A quantum dot of 17 unit cubes in three layers

Layer 1:
A B · ·
C D E ·
F G · ·
H I · ·

Layer 2:
· · · ·
· J K L
M N · ·
· · · ·

Layer 3:
· · O ·
· P Q ·
· · · ·
· · · ·

Layers are stacked along z, with x to the right and y up the page. Bound the lowest eigenvalue λ of the continuum −∇² in the union of A to Q, with ψ = 0 on its surface. Is the seven-point finite-difference eigenvalue a bound here?

Bounds are rounded outwards (lower ones down, upper ones up). Gaps come from the printed bounds.

Enlarging the dot lowers λ, so the enclosing 4×4×3 box gives λ ≥ π²(1/16 + 1/16 + 1/9) ≥ 2.330. The ball of the same volume 17, with a radius just under 1.5951, lies lower too (Faber–Krahn), so λ ≥ π²/1.5951² ≥ 3.879. Along a wall-to-wall chord of length ℓ, the kinetic energy is at least π²/ℓ² per unit probability. Summed over the axis-parallel chords through a point, 1/ℓ² is 1/16 + 1/9 + 1/9 = 41/144 in D; 1/9 + 1/9 + 1/4 = 17/36 in J; 1/16 + 1/4 + 1/4 = 9/16 in F and G; 1/9 + 1/4 + 1/4 = 11/18 in Q; 1/4 + 1/4 + 1/4 = 3/4 in N; 1/16 + 1/9 + 1 = 169/144 in C; and no less in A, B, E, H, I, K, L, M, O and P. So λ ≥ 41π²/144 ≥ 2.810.

A plane section, which costs at least its own lowest level (certified separately), can replace two of the chords. Each cube then pays for its section and for the chord normal to it.

normal | sections and their lower bounds | a cheapest cube | λ ≥
x | BDGIJNP 4.30; ACFHM 8.03; EKOQ 9.35; L 19.73 | D: 4.30 + π²/9 | 5.39
y | CDEJKLPQ 3.20; FGMN 4.93; AB, HI 12.33; O 19.73 | C: 3.20 + π²/16 | 3.81
z | ABCDEFGHI 2.88; JKLMN 8.51; OPQ 9.58 | D: 2.88 + π²/9 | 3.97

The inscribed 2×4×1 box ABCDFGHI gives λ ≤ 21π²/16 ≤ 12.96. A better trial state mixes the normalized ground states of four boxes, each extended by zero: u₁ on ABCDFGHI (2×4×1, level 12.96), u₂ on DEJKPQ (2×1×3, level 13.44), u₃ on DGJN (1×2×2, level 14.81) and u₄ on FGMN (2×1×2, level 14.81). Where they overlap, (∫uᵢuⱼ, ∫∇uᵢ·∇uⱼ) is (0.0660, −0.0498) for u₁u₂; (0.305, 1.70) for u₁u₃; (0.347, 1.94) for u₁u₄; (0.291, 1.77) for u₂u₃; (0.360, 2.67) for u₃u₄. These are rounded to the safe side, and ψ = 10u₁ + 6u₂ + 7u₃ + 6u₄ has ∫ψ² ≥ 367.944 and ∫|∇ψ|² ≤ 3876.474, so λ ≤ 10.54.

Hersch's method gives each shared face its own number p, and adds p∫ψ² over that face to the energy on one side and −p∫ψ² on the other, which changes nothing in total. Each cube then separates into intervals with these Robin coefficients at their ends (∞ at walls), and λ is at least the lowest cube's level. The table gives each interval's two coefficients and its ground state, with rounded constants and coordinates measured within the cube, and adds up the exact levels, each rounded down.

cube | x ends: ground state | y | z | level ≥
A | (∞, −1.3): sinh(0.978x) | (−1.3, ∞): sinh(0.978(1−y)) | (∞, ∞): sin(πz) | −0.96 − 0.96 + 9.86 = 7.94
B | (1.3, ∞): sin(2.12(1−x)) | (−2.5, ∞): sinh(2.46(1−y)) | (∞, ∞): sin(πz) | 4.49 − 6.08 + 9.86 = 8.27
C | (∞, −1.4): sinh(1.14x) | (−0.9, 1.3): sinh(0.826(1−y) + 0.75) | (∞, ∞): sin(πz) | −1.31 − 0.69 + 9.86 = 7.86
D | (1.4, 2): cos(1.61x − 0.72) | (0.2, 2.5): sin(1.26(1−y) + 0.47) | (∞, 0.7): sin(1.92z) | 2.58 + 1.58 + 3.68 = 7.84
E | (−2, ∞): sinh(1.92(1−x)) | (∞, ∞): sin(πy) | (∞, −0.2): sin(1.43z) | −3.67 + 9.86 + 2.05 = 8.24
F | (∞, −0.6): sin(1.05x) | (2.1, 0.9): cos(1.49y − 0.95) | (∞, 1.3): sin(2.12z) | 1.10 + 2.23 + 4.49 = 7.82
G | (0.6, ∞): sin(1.88(1−x)) | (2.2, −0.2): sin(0.955y + 0.41) | (∞, 0.5): sin(1.84z) | 3.53 + 0.91 + 3.37 = 7.81
H | (∞, −0.1): sin(1.50x) | (∞, −2.1): sinh(2.03y) | (∞, ∞): sin(πz) | 2.26 − 4.12 + 9.86 = 8.00
I | (0.1, ∞): sin(1.63(1−x)) | (∞, −2.2): sinh(2.14y) | (∞, ∞): sin(πz) | 2.66 − 4.58 + 9.86 = 7.94
J | (∞, 1.8): sin(2.25x) | (0.2, ∞): sin(1.69(1−y)) | (−0.7, 2.2): sinh(0.163(1−z) + 0.074) | 5.04 + 2.85 − 0.03 = 7.86
K | (−1.8, 3.4): sinh(1.77(1−x) + 0.58) | (∞, ∞): sin(πy) | (0.2, 1.2): cos(1.04z − 0.19) | −3.13 + 9.86 + 1.09 = 7.82
L | (−3.4, ∞): sinh(3.39(1−x)) | (∞, ∞): sin(πy) | (∞, ∞): sin(πz) | −11.51 + 9.86 + 9.86 = 8.21
M | (∞, −1.3): sinh(0.978x) | (∞, ∞): sin(πy) | (−1.3, ∞): sinh(0.978(1−z)) | −0.96 + 9.86 − 0.96 = 7.94
N | (1.3, ∞): sin(2.12(1−x)) | (∞, −0.2): sin(1.43y) | (−0.5, ∞): sin(1.17(1−z)) | 4.49 + 2.05 + 1.35 = 7.89
O | (∞, ∞): sin(πx) | (−3.4, ∞): sinh(3.39(1−y)) | (∞, ∞): sin(πz) | 9.86 − 11.51 + 9.86 = 8.21
P | (∞, 0.1): sin(1.63x) | (∞, ∞): sin(πy) | (−2.2, ∞): sinh(2.14(1−z)) | 2.66 + 9.86 − 4.58 = 7.94
Q | (−0.1, ∞): sin(1.50(1−x)) | (∞, 3.4): sin(2.51y) | (−1.2, ∞): sinh(0.790(1−z)) | 2.26 + 6.28 − 0.63 = 7.91

Hence λ ≥ 7.81, set by G, which beats the planes' 5.39. Subdividing tightens this. Each row below uses the optimal p on its grid for the lower bound, and Rayleigh–Ritz with piecewise triquadratic functions for the upper one. Graded parts grow as 1:3:5 from both ends.

parts per side | numbers p | functions | lower | upper | gap/upper | time
1 | 23 | 47 | 7.88 | 9.39 | 16% | 10 ms
2 equal | 296 | 687 | 8.29 | 9.18 | 9.7% | 60 ms
4 equal | 2816 | 7007 | 8.65 | 9.09 | 4.8% | 0.7 s
4 graded | 2816 | 7007 | 8.76 | 9.06 | 3.3% | 0.8 s
6 graded | 10008 | 25487 | 8.88 | 9.04 | 1.8% | 7.5 s

On a box, the seven-point Laplacian always underestimates λ. On this region it gives, in floating point:

spacing | inner points | eigenvalue | verdict
1/2 | 47 | 9.39 | too high
1/3 | 242 | 9.44 | too high
1/4 | 687 | 9.38 | too high
1/6 | 2735 | 9.27 | too high
1/8 | 7007 | 9.20 | too high

So it is not a lower bound here.